Density-matrix bounds for NS₂⁻ as S1–N–S2 bends, (8e, 7o)

The model geometry is C2v, with these bond lengths in Å: each N–S 1.65. Angle: S1–N–S2 122°. From there the angle S1–N–S2 is set to θ = 90°, 105°, 120°, 135°, 150°, 165° and 180°. At each point H is the Coulomb Hamiltonian of 8 electrons in the 7 natural orbitals of a ¹A₁ CASSCF/cc-pVDZ solution, with 16 inner orbitals (8 a₁, 1 a₂, 1 b₁, 6 b₂) kept full. This finite model is defined by its integrals in double precision, and its lower bounds say nothing about the continuum.

Orbitals at 120° (C2v labels; main atomic weights):
1 (a₁): σ(N–S); N 2p 54%, S 3p 36%
2 (b₂): σ(N–S); N 2p 51%, S 3p 47%
3 (a₂): nonbonding π; S 3p 99%
4 (b₁): π(N–S); S 3p 50%, N 2p 49%
5 (b₁): π*(N–S); N 2p 50%, S 3p 49%
6 (a₁): σ*(N–S); S 3p 51%, N 2p 18%
7 (b₂): σ*(N–S); S 3p 47%, N 2p 40%

E(θ) is H's lowest singlet eigenvalue, in millihartree (mEh) from −849.458 hartree. The correlation energy will mean its depth below the restricted Hartree–Fock solution of H that is reached from Φ, the closed-shell determinant of these orbitals with most weight in that state. How do the lower bounds hold up along this path, and do MP2 or coupled cluster fall below them?

Energy bounds are rounded outwards (lower ones down, upper ones up), and MP2, CCSD and CCSD(T) energies towards E. The bounds' gaps, and the percentages that follow, come from the printed numbers.

⟨H⟩ is linear in the one- and two-electron density matrices (the moments), so its minimum under conditions that every state obeys is a lower bound, here certified in interval arithmetic. The minimizing moments are called the optimum. With annihilators a, occupations n = a†a and their total N, ⟨B†B⟩ ≥ 0 for any linear combination B of monomials aa (D), a†a† (Q) or a†a (G). For aaa (T1) or a†aa (T2), the three-electron terms cancel in ⟨B†B + BB†⟩ ≥ 0. The moments are spin-invariant, and obey the sum rules ⟨X(N − 8)⟩ = ⟨XS_z⟩ = 0 for X = 1 or a†a.

Full CI gives the trial state Ψ (¹A₁), which is numerically exact, so the gaps below are the lower bounds' own slack.
θ | natural occupations | weight of Φ | correlation energy | E ≤
90° | 1.97 1.96 1.95 1.93 0.12 0.04 0.04 | 0.91 | 113 | −28.475
105° | 1.96 1.96 1.95 1.94 0.11 0.04 0.04 | 0.91 | 112 | −94.422
120° | 1.96 1.96 1.95 1.95 0.10 0.04 0.03 | 0.92 | 111 | −112.888
135° | 1.96 1.96 1.96 1.95 0.09 0.04 0.03 | 0.92 | 110 | −106.310
150° | 1.96 1.96 1.96 1.95 0.09 0.05 0.03 | 0.92 | 107 | −86.459
165° | 1.97 1.96 1.96 1.95 0.09 0.04 0.03 | 0.92 | 103 | −63.184
180° | 1.98 1.97 1.96 1.95 0.09 0.04 0.03 | 0.93 | 96.2 | −49.514

Lower bounds, with each gap as a share of the correlation energy:
θ | DQ | DQG | DQG+T1 | DQG+T1+T2
90° | −539 (452%) | −36.96 (7.5%) | −32.46 (3.5%) | −29.316 (0.74%)
105° | −586 (439%) | −103.13 (7.8%) | −98.31 (3.5%) | −95.258 (0.75%)
120° | −594 (433%) | −121.90 (8.1%) | −116.78 (3.5%) | −113.726 (0.75%)
135° | −581 (432%) | −115.80 (8.6%) | −110.26 (3.6%) | −107.157 (0.77%)
150° | −555 (438%) | −96.63 (9.5%) | −90.50 (3.8%) | −87.308 (0.79%)
165° | −518 (442%) | −74.12 (11%) | −67.26 (4.0%) | −63.990 (0.78%)
180° | −434 (400%) | −63.34 (14%) | −54.28 (5.0%) | −50.300 (0.82%)
mean seconds | 0.04 | 0.07 | 0.1 | 0.7

Next is the DQG optimum, uncertified. An eigenvalue is the least value of a condition's mean square over B with coefficients of norm 1 (– if above −10⁻⁵).
θ | DQG gap | largest difference from Ψ's occupations | T1 eigenvalue | T2 eigenvalue | gap closed by T1
90° | 8.485 | 0.014 | −0.0067 | −0.0095 | 53%
105° | 8.708 | 0.014 | −0.0067 | −0.010 | 55%
120° | 9.012 | 0.015 | −0.0065 | −0.011 | 57%
135° | 9.49 | 0.016 | −0.0067 | −0.012 | 58%
150° | 10.171 | 0.019 | −0.0076 | −0.013 | 60%
165° | 10.936 | 0.020 | −0.0083 | −0.014 | 63%
180° | 13.826 | 0.021 | −0.0077 | −0.012 | 66%

At 90°, Ψ has the leading weights |2222000⟩ 0.906, |2220200⟩ 0.028, |2202200⟩ 0.012 (digits are occupations of that point's natural orbitals, in order). The DQG optimum violates T1, for example on orbitals 1, 2 [σ(N–S)] and 7 [σ*(N–S)]. For B = a₇↑a₂↑a₁↑ (braces are anticommutators), {B†, B} = n₁↑n₂↑n₇↑ + (1−n₁↑)(1−n₂↑)(1−n₇↑) = 1 − n₁↑ − n₂↑ − n₇↑ + n₁↑n₂↑ + n₁↑n₇↑ + n₂↑n₇↑ has the mean 0.001 in Ψ, but −0.003 in that optimum. Alone, this inequality, the better of two tried, gives E ≥ −36.76, closing 2.4% of the gap.

At 120°, Ψ has the leading weights |2222000⟩ 0.916, |2202200⟩ 0.018, |2220200⟩ 0.013. The DQG optimum violates T1, for example on orbitals 1, 2 [σ(N–S)] and 6, 7 [σ*(N–S)]. Take B₁ = a₇↑a₁↓a₁↑ and B₂ = a₆↑a₂↑a₁↓.
rounded mean of | Ψ | DQG
{B₁†, B₁} = n₁↑n₁↓n₇↑ + (1−n₁↑)(1−n₁↓)(1−n₇↑) = 1 − n₁↑ − n₁↓ − n₇↑ + n₁↑n₁↓ + n₁↑n₇↑ + n₁↓n₇↑ | 0.0173 | 0.0254
{B₂†, B₂} = n₁↓n₂↑n₆↑ + (1−n₁↓)(1−n₂↑)(1−n₆↑) | 0.0110 | 0.0038
{B₁†, B₂} = −[n₁↓ + (1−n₁↓)]a†₁↑a†₇↑a₆↑a₂↑ = −a†₁↑a†₇↑a₆↑a₂↑ | 0.0130 | 0.0134
In the last column the cross term's size exceeds the Cauchy–Schwarz limit √(0.0254×0.0038) = 0.0098. For B = B₁ − 2B₂, ⟨B†B + BB†⟩ = 0.0254 + 4×0.0038 − 4×0.0134 = −0.0130, against 0.0093 in Ψ. Alone, this 2×2 block gives E ≥ −121.52, closing 4.2% of the gap.

That optimum also violates T2, for example on orbitals 1 [σ(N–S)], 5 [π*(N–S)] and 6 [σ*(N–S)]. Take B₁ = a†₁↓a₆↑a₅↑ and B₂ = a†₅↓a₆↑a₁↑.
rounded mean of | Ψ | DQG
{B₁†, B₁} = (1−n₁↓)n₅↑n₆↑ + n₁↓(1−n₅↑)(1−n₆↑) = n₁↓ − n₁↓n₅↑ − n₁↓n₆↑ + n₅↑n₆↑ | 0.9293 | 0.9301
{B₂†, B₂} = n₁↑(1−n₅↓)n₆↑ + (1−n₁↑)n₅↓(1−n₆↑) | 0.0045 | −0.0003
{B₁†, B₂} = −[n₆↑ + (1−n₆↑)]a†₅↑a†₅↓a₁↓a₁↑ = −a†₅↑a†₅↓a₁↓a₁↑ | 0.0196 | 0.0493
The last column's −0.0003 for B₂ is already impossible, and the cross term makes it worse. For B = B₁ − 12B₂, ⟨B†B + BB†⟩ = 0.9301 − 144×0.0003 − 24×0.0493 = −0.2963, against 1.1069 in Ψ. Alone, this 2×2 block gives E ≥ −121.86, closing 0.4% of the gap.

At 180°, where the DQG gap is largest in mEh, Ψ has the leading weights |2222000⟩ 0.928, |2220200⟩ 0.014, |2211101⟩ 0.010. The DQG optimum violates T1, for example on orbitals 1, 3 [σ(N–S)] and 7 [σ*(N–S)]. For B = a₇↑a₃↑a₁↓, {B†, B} = n₁↓n₃↑n₇↑ + (1−n₁↓)(1−n₃↑)(1−n₇↑) = 1 − n₁↓ − n₃↑ − n₇↑ + n₁↓n₃↑ + n₁↓n₇↑ + n₃↑n₇↑ has the mean 0.002 in Ψ, but −0.004 in that optimum. Alone, this inequality gives E ≥ −62.91, closing 3.1% of the gap.

That optimum also violates T2, for example on orbitals 3 [σ(N–S)] and 6, 7 [σ*(N–S)]. Take B₁ = a†₃↓a₇↑a₆↑ and B₂ = a†₆↓a₇↑a₃↑.
rounded mean of | Ψ | DQG
{B₁†, B₁} = (1−n₃↓)n₆↑n₇↑ + n₃↓(1−n₆↑)(1−n₇↑) = n₃↓ − n₃↓n₆↑ − n₃↓n₇↑ + n₆↑n₇↑ | 0.958 | 0.966
{B₂†, B₂} = n₃↑(1−n₆↓)n₇↑ + (1−n₃↑)n₆↓(1−n₇↑) | 0.004 | 0.000
{B₁†, B₂} = −[n₇↑ + (1−n₇↑)]a†₆↑a†₆↓a₃↓a₃↑ = −a†₆↑a†₆↓a₃↓a₃↑ | 0.048 | 0.063
In the last column B₂ has a mean square of about zero, which by Cauchy–Schwarz leaves no room for such a cross term. For B = B₁ − 10B₂, ⟨B†B + BB†⟩ = 0.966 + 100×0.000 − 20×0.063 = −0.294, against 0.398 in Ψ. Alone, this 2×2 block gives E ≥ −63.01, closing 2.4% of the gap.

MP2, CCSD (iterated from the CISD amplitudes) and CCSD(T) are floating-point values for the same H, on the restricted Hartree–Fock solution that Φ relaxes to.
θ | HOMO–LUMO gap (hartree) | MP2 | CCSD | CCSD(T)
90° | 0.36 | −16.3 | −23.6 | −26.59
105° | 0.39 | −82.4 | −90.1 | −92.82
120° | 0.40 | −100.4 | −108.9 | −111.42
135° | 0.42 | −93.2 | −102.5 | −104.93
150° | 0.43 | −72.4 | −82.8 | −85.16
165° | 0.44 | −48.5 | −59.7 | −62.00
180° | 0.44 | −33.6 | −46.4 | −48.45
All the values shown lie above the upper bounds, and so above E.

One point's lower bound and another's upper bound enclose E(180°) − E(120°), which the trial energies put at 63.374.
conditions | at least | at most | width over that
DQG | −63.34 − (−112.888) = 49.548 | −49.514 − (−121.90) = 72.386 | 36%
DQG+T1 | −54.28 − (−112.888) = 58.608 | −49.514 − (−116.78) = 67.266 | 14%
DQG+T1+T2 | −50.300 − (−112.888) = 62.588 | −49.514 − (−113.726) = 64.212 | 2.6%
DQG+T1 proves that 120° is the lowest of these points in this orbital space, whereas DQG cannot rule out 135°.